Ising model on the hexagonal diamond lattice, with J₁, J₁′, W and h

The infinite hexagonal diamond lattice has sites (1,0,−1), (0,0,0), (0,0,3), (1,0,4), repeated with periods (1,1,0), (−1,2,0) and (0,0,8), with metric R² = 8x² + 8xy + 8y² + z². Each site has a spin σ = ±1, and H = Σ J σᵢσⱼ + Σ W σᵢσⱼσₖ − Σ h σᵢ, counting each pair once, with couplings labelled by symmetry class. W acts on every image of the triangle (1,0,−1), (0,0,0), (1,1,0) (3 per site).

class | R² | example | pairs per site
1 | 9 | (1,0,−1) to (0,0,0), Δz = ±1 | 3/2
1′ | 9 | (0,0,0) to (0,0,3), Δz = ±3 | 1/2

Bound the ground-state energy per site, E₀, for (J₁, J₁′, W, h) = (3, 1, 1, 16), (3, 1, 1, 7) and (5, −1, 1, 13).

With spatial averages M = ⟨σ⟩, C = ⟨σᵢσⱼ⟩ and T = ⟨σᵢσⱼσₖ⟩, the energy per site is E = (3/2)J₁C₁ + (1/2)J₁′C₁′ + 3WT − hM. An inequality that holds in every state of a small cluster can be averaged over all the cluster's symmetry images. That makes it a linear constraint on these moments in any configuration, periodic or not. Below, a, b, c, … are the values on a cluster's sites, in order, and brackets give the classes of their pairs. Each step adds a constraint that the last optimum violates, and minimizes E again. The steps were picked from a wider search, with the final certificate known.

For (3, 1, 1, 16), E = −16M + (9/2)C₁ + (1/2)C₁′ + 3T. Term by term, E ≥ −24 at the moments (M, C₁, C₁′, T) = (1, −1, −1, −1).
On the pair a (1,0,−1), b (0,0,0) [in class 1], L₁ = ⟨(1−a)(1−b)⟩ = 1 − 2M + C₁ ≥ 0. It was −2 at the last optimum; now linear programming gives E ≥ −15 at (1, 1, −1, −1).
On (0,0,0), (0,0,3) [in class 1′], L₂ = ⟨(1−a)(1−b)⟩ = 1 − 2M + C₁′ ≥ 0. It was −2; now E ≥ −14 at (1, 1, 1, −1).
On the triangle a (1,0,−1), b (0,0,0), c (1,1,0), add these lines, whose means follow the arrows:
  −(b + c) → −2M
  −(ab + ac) → −2C₁
  2abc → 2T
Over 2³ states the least sum is −2, so L₃ = 1 − M − C₁ + T ≥ 0. It was −2; now E ≥ −10 at (1/3, −1/3, −1/3, −1).
On the tetrahedron a (1,0,−1), b (2,−1,0), c (0,0,0), d (1,1,0), add:
  −a → −M
  abc + abd + acd → 3T
Over 2⁴ states the least sum is −2, so L₄ = 2 − M + 3T ≥ 0. It was −4/3; now E ≥ −19/2 at (1/2, 0, 0, −1/2).
The certificate is E + 19/2 = (51/8)L₁ + (1/2)L₂ + (15/8)L₃ + (3/8)L₄, in which no term is negative. From above, a search of periodic cells suggests σ = −1 only at (0,2,−1), (0,0,0), (3,0,3), (1,0,4), with periods (0,0,8), (2,2,0), (−2,4,0) (16-site cell). Per cell 12 of 24 and 4 of 8 pairs are antiparallel, which matches the optimum, so E₀ = −19/2.
Relative to the ordering energy (a uniformly random configuration’s energy minus this one’s), 19/2, the gap went 153%, 58%, 47%, 5.3%, 0, and dropping one constraint reopens it to 121% (L₁), 5.3% (L₂), 26% (L₃) or 5.3% (L₄). For general couplings the multipliers are (3J₁ − 3J₁′ − 3W + 3h)/8 on L₁, J₁′/2 on L₂, (3h − 9J₁ − 3J₁′ − 3W)/8 on L₃ and (3J₁ + J₁′ + 9W − h)/8 on L₄. Varying W alone, the proof holds for 2/3 ≤ W ≤ 6. Below 2/3 the structure is beaten by σ = +1 everywhere, with moments (1, 1, 1, 1). Above 6 it is beaten by σ = −1 only where 2x − 2y + 9z ≡ 0, 14, 15, 17 mod 18 (12-site cell), with moments (1/3, −1/3, −1/3, −5/9).

For (3, 1, 1, 7), E = −7M + (9/2)C₁ + (1/2)C₁′ + 3T. With L₁ to L₄, E ≥ −7 at (0, −1, −1, −2/3).
On the sites of L₃, add:
  b + c → 2M
  ab + ac → 2C₁
  2abc → 2T
Over 2³ states the least sum is −2, so L₅ = 1 + M + C₁ + T ≥ 0. It was −2/3; now E ≥ −31/5 at (1/5, −3/5, −3/5, −3/5).
On a (1,0,−1), b (2,−1,0), c (0,0,0), d (1,1,0), e (2,−1,3), f (0,0,3), g (1,1,3), k (1,0,4), add:
  b + c + d + e + f + g − 3(a + k) → 0
  2(ab + ac + ad + ek + fk + gk) → 12C₁
  3(be + cf + dg) → 9C₁′
  3(abc + abd + acd + efk + egk + fgk) → 18T
Over 2⁸ states the least sum is −21, so L₆ = 7 + 4C₁ + 3C₁′ + 6T ≥ 0. It was −4/5; now E ≥ −91/15 at (1/5, −3/5, −1/3, −3/5).
On a (1,0,−1), b (2,1,−1), c (0,2,−1), d (2,−1,0), e (0,0,0), f (1,1,0), g (0,0,3), k (1,1,3), l (1,0,4), add:
  2(c + f) − k − 3(g + l) − 5a → −8M
  6(ad + ae) + 4af + 3(gl + kl) + 2bf → 24C₁
  6eg + 2fk → 8C₁′
  3df − 3gk → 0, in a further class 2, with R² = 24
  6ag + 4ak − 2(bk + ck) − 6dl → 0, in a further class 2′, with R² = 24
  6(ade + aef) + 3(adf + gkl) + 2(abf + acf + bcf) → 24T
Over 2⁹ states the least sum is −32, so L₇ = 4 − M + 3C₁ + C₁′ + 3T ≥ 0. It was −2/15; now E ≥ −6 at (1/4, −1/2, −1/2, −7/12).
The certificate is E + 6 = 3L₁ + (1/2)L₄ + (1/2)L₇. Take σ = −1 only at (0,2,−1), (0,5,−1), (1,6,−1), (0,0,0), (3,0,0), (4,1,0), (0,3,3), (1,4,3), (1,7,3), (1,0,4), (2,1,4), (5,1,4), with periods (1,1,8), (−1,−1,8), (6,−6,0) (32-site cell). Per cell 36 of 48 and 12 of 16 pairs are antiparallel, which matches the optimum, so E₀ = −6.
Relative to the ordering energy, 6, the gap went 17%, 3.3%, 1.1%, 0, and dropping one constraint reopens it to 100% (L₁), 11% (L₄) or 1.1% (L₇). The simpler choice of σ = −1 only where 2x − 2y + 9z ≡ 0, 14, 15, 17 mod 18 (12-site cell) has moments (1/3, −1/3, −1/3, −5/9), so the certificate's nonzero term is L₇ = 2/3, and it lies (1/2)·(2/3) = 1/3 above the lower bound.

For (5, −1, 1, 13), E = −13M + (15/2)C₁ − (1/2)C₁′ + 3T. With L₁ to L₇, E ≥ −47/5 at (1/5, −3/5, 1, −3/5).
On a cluster of 10 sites, optimized weights (not listed), checked on all 2¹⁰ states, give L₈ = 7 + 3M + 5C₁ + 9T ≥ 0. It was −4/5; now E ≥ −37/4 at (1/4, −1/2, 1, −7/12).
The certificate is E + 37/4 = (105/16)L₁ + (7/16)L₄ + (3/16)L₈ + (1/2)(1 − C₁′). Take σ = −1 only where 2x − 5y ≡ 0, 3, 11, 14, 15, 23 mod 24 (32-site cell). Per cell 36 of 48 and 0 of 16 pairs are antiparallel, which matches the optimum, so E₀ = −37/4.
Relative to the ordering energy, 37/4, the gap went 1.6%, 0, and dropping one constraint reopens it to 138% (L₁), 3.8% (L₄) or 1.6% (L₈). As C₁ = −1/2 + (3/8)L₁ − (3/8)L₄ + (1/8)L₈, any configuration within ε of E₀ has −1/2 − (6/7)ε ≤ C₁ ≤ −1/2 + (2/3)ε.

The searches whose results were kept took 0.4 s, with candidate clusters and inequalities already listed.